One electron on the bare nuclei of C₃H₃NO (SMILES C=CN=C=O)

The 8 nuclei of C₃H₃NO are fixed by this idealized Z-matrix, in bohr and degrees:
C1
C2 C1 2.55
N3 C2 2.6 C1 121
C4 N3 2.2 C2 113 C1 180
O5 C4 2.2 N3 180
H6 C1 2.05 C2 121 N3 0
H7 C1 2.05 C2 121 N3 180
H8 C2 2.05 C1 118 H6 180
One nonrelativistic electron in ℝ³ has H = −½Δ − Σ Zᵢ/rᵢ in atomic units. We enclose the deepest levels of this ion, C₃H₃NO³⁵⁺.

Bounds are rounded outwards (lower ones down, upper ones up). Percentages come from the printed numbers.

Near a nucleus Z, the other 7 attract by Φ + U₁ + U₂ + …, where the multipole Uₗ has the angular mean square (Mₗrˡ)²/(2l+1), so M₁ is the field. Its 1s level should be near e = −Z²/2 − Φ. Distances are shown rounded, but all sums use them unrounded.
C1: Φ = 6/2.55 + 7/4.48 + 6/6.36 + 8/8.40 + 2×1/2.05 + 1/3.95 ≈ 7.038, so e ≈ −25.038. The fields, 0.92 from C2, 0.35 from N3, 0.24 from H6, 0.24 from H7 and 3 more, combine to M₁ = 1.31; M₂ = 0.467 and M₃ = 0.216.
C2: Φ = 6/2.55 + 7/2.6 + 6/4.01 + 8/5.92 + 2×1/4.01 + 1/2.05 ≈ 8.879, so e ≈ −26.879. The fields, 1.0 from N3, 0.92 from C1, 0.37 from C4, 0.24 from H8 and 3 more, combine to M₁ = 0.932; M₂ = 0.631 and M₃ = 0.282.
N3: Φ = 6/4.48 + 6/2.6 + 6/2.2 + 8/4.4 + 1/4.97 + 1/6.35 + 1/4.06 ≈ 8.797, so e ≈ −33.297. The fields, 1.2 from C4, 0.89 from C2, 0.41 from O5, 0.30 from C1 and 3 more, combine to M₁ = 1.49; M₂ = 0.715 and M₃ = 0.356.
C4: Φ = 6/6.36 + 6/4.01 + 7/2.2 + 8/2.2 + 1/7.13 + 1/8.02 + 1/4.52 ≈ 9.744, so e ≈ −27.744. The fields, 1.7 from O5, 1.4 from N3, 0.37 from C2, 0.15 from C1 and 3 more, combine to M₁ = 0.443; M₂ = 1.47 and M₃ = 0.048.
O5: Φ = 6/8.40 + 6/5.92 + 7/4.4 + 6/2.2 + 1/9.30 + 1/9.89 + 1/5.84 ≈ 6.425, so e ≈ −38.425. The fields, 1.2 from C4, 0.36 from N3, 0.17 from C2, 0.085 from C1 and 3 more, combine to M₁ = 1.88; M₂ = 0.680 and M₃ = 0.278.

Cutting space into disjoint balls and their exterior, with Neumann conditions, lowers every level. For a nucleus alone in a ball of radius d, the slopes of hydrogen's regular s and p solutions at Zd give floors, in units of Z²: O (d = 1) has its first two levels above −0.501×64 and −0.159×64; N (d = 0.8) has its first two levels above −0.503×49 and −0.181×49; C (d = 0.8) has its first two levels above −0.509×36 and −0.193×36; H (d = 0.6) has no level under −2.557. In C4's ball the others attract by at most Σ Z/(distance − 0.8) ≈ 6/5.56 + 6/3.21 + 7/1.4 + 8/1.4 + 1/6.33 + 1/7.22 + 1/3.72, which rounds up to 14.3. The exterior's potential is harmonic, so it is lowest on some ball's surface. For each ball, here are that attraction, the floors under its first two levels, and the floor under the potential on its surface.
ball | others | first | second | surface
C1 | 9.4 | −27.8 | −16.4 | −16.9
C2 | 12.2 | −30.6 | −19.2 | −19.7
N3 | 12.2 | −36.9 | −21.1 | −21.0
C4 | 14.3 | −32.7 | −21.3 | −21.8
O5 | 9.6 | −41.7 | −19.8 | −17.6
H8 (the worst H) | 11.5 | −14.1 | – | −13.2
So at most 5 levels lie under ρ = −21.8, set by C4's surface, and the ground energy is at least −41.7, against −648 for the united atom.

With that count, Temple's lower bound lies about σ²/(−21.8 − e) under the energy of a trial function with variance σ². A plain 1s has σ² ≈ M₁²/Z² + 9M₂²/2Z⁴ + 45M₃²/Z⁶. The factor 1 + Σ Uₗ(1/(lZ²) + r/((l+1)Z)), over l ≤ L, cancels those multipoles and gains about 9M₁²/4Z⁴ + 15M₂²/2Z⁶ + 525M₃²/8Z⁸.
C1: σ² ≈ 1.31²/36 + 0.467²/288 + 0.216²/1037 ≈ 0.048, and with every remainder bounded it is at most 0.049, costing 0.049/3.24 = 0.015. Polarizing gains 0.0030 + 3.5×10⁻⁵ + 1.8×10⁻⁶, and leaves σ² ≤ 0.0013, 0.00017, 0.00011 for L = 1, 2, 3.
C2: σ² ≈ 0.932²/36 + 0.631²/288 + 0.282²/1037 ≈ 0.026, and with every remainder bounded it is at most 0.026, costing 0.026/5.08 = 0.0051. Polarizing gains 0.0015 + 6.4×10⁻⁵ + 3.1×10⁻⁶, and leaves σ² ≤ 0.0017, 0.00015, 4.0×10⁻⁵ for L = 1, 2, 3.
N3: σ² ≈ 1.49²/49 + 0.715²/534 + 0.356²/2614 ≈ 0.046, and with every remainder bounded it is at most 0.047, costing 0.047/11.5 = 0.0041. Polarizing gains 0.0021 + 3.3×10⁻⁵ + 1.4×10⁻⁶, and leaves σ² ≤ 0.0011, 0.00011, 4.4×10⁻⁵ for L = 1, 2, 3.
C4: σ² ≈ 0.443²/36 + 1.47²/288 + 0.048²/1037 ≈ 0.013, and with every remainder bounded it is at most 0.014, costing 0.014/5.94 = 0.0024. Polarizing gains 0.00034 + 0.00035 + 9.0×10⁻⁸, and leaves σ² ≤ 0.0081, 0.00016, 0.00016 for L = 1, 2, 3.
O5: σ² ≈ 1.88²/64 + 0.680²/910 + 0.278²/5825 ≈ 0.056, and with every remainder bounded it is at most 0.057, costing 0.057/16.6 = 0.0034. Polarizing gains 0.0019 + 1.3×10⁻⁵ + 3.0×10⁻⁷, and leaves σ² ≤ 0.00072, 5.3×10⁻⁵, 3.4×10⁻⁵ for L = 1, 2, 3.

Lehmann's method treats the 5 functions together: if (H−λ)(H−ρ) is negative on the span of m of them, m levels lie between λ and ρ. Terms between sites are bounded by Cauchy–Schwarz. This and Ritz's upper bounds take 0.6 s of interval arithmetic. The table has each level's enclosure without polarization, its widths before rounding as L grows, and the best enclosure.
level | near | L=0 | widths at L=1, 2, 3 | best | width/Φ
1 | O5 | [−38.4286, −38.4251] | 4×10⁻⁵, 3×10⁻⁶, 2×10⁻⁶ | [−38.427164, −38.427161] | 5×10⁻⁵%
2 | N3 | [−33.3011, −33.2970] | 9×10⁻⁵, 9×10⁻⁶, 3×10⁻⁶ | [−33.299131, −33.299127] | 5×10⁻⁵%
3 | C4 | [−27.7460, −27.7437] | 0.001, 3×10⁻⁵, 3×10⁻⁵ | [−27.74444, −27.74440] | 0.0004%
4 | C2 | [−26.8846, −26.8794] | 0.0003, 3×10⁻⁵, 8×10⁻⁶ | [−26.881071, −26.881061] | 0.0001%
5 | C1 | [−25.054, −25.037] | 0.0004, 5×10⁻⁵, 3×10⁻⁵ | [−25.04103, −25.04099] | 0.0006%

The C levels spread over at least 2.70, from C4 up to C1. To more digits C1's e is in [−25.0379733, −25.0379732], so level 5 lies between 0.00301 and 0.00306 below it. The balls' −41.7 was 8.5% too low.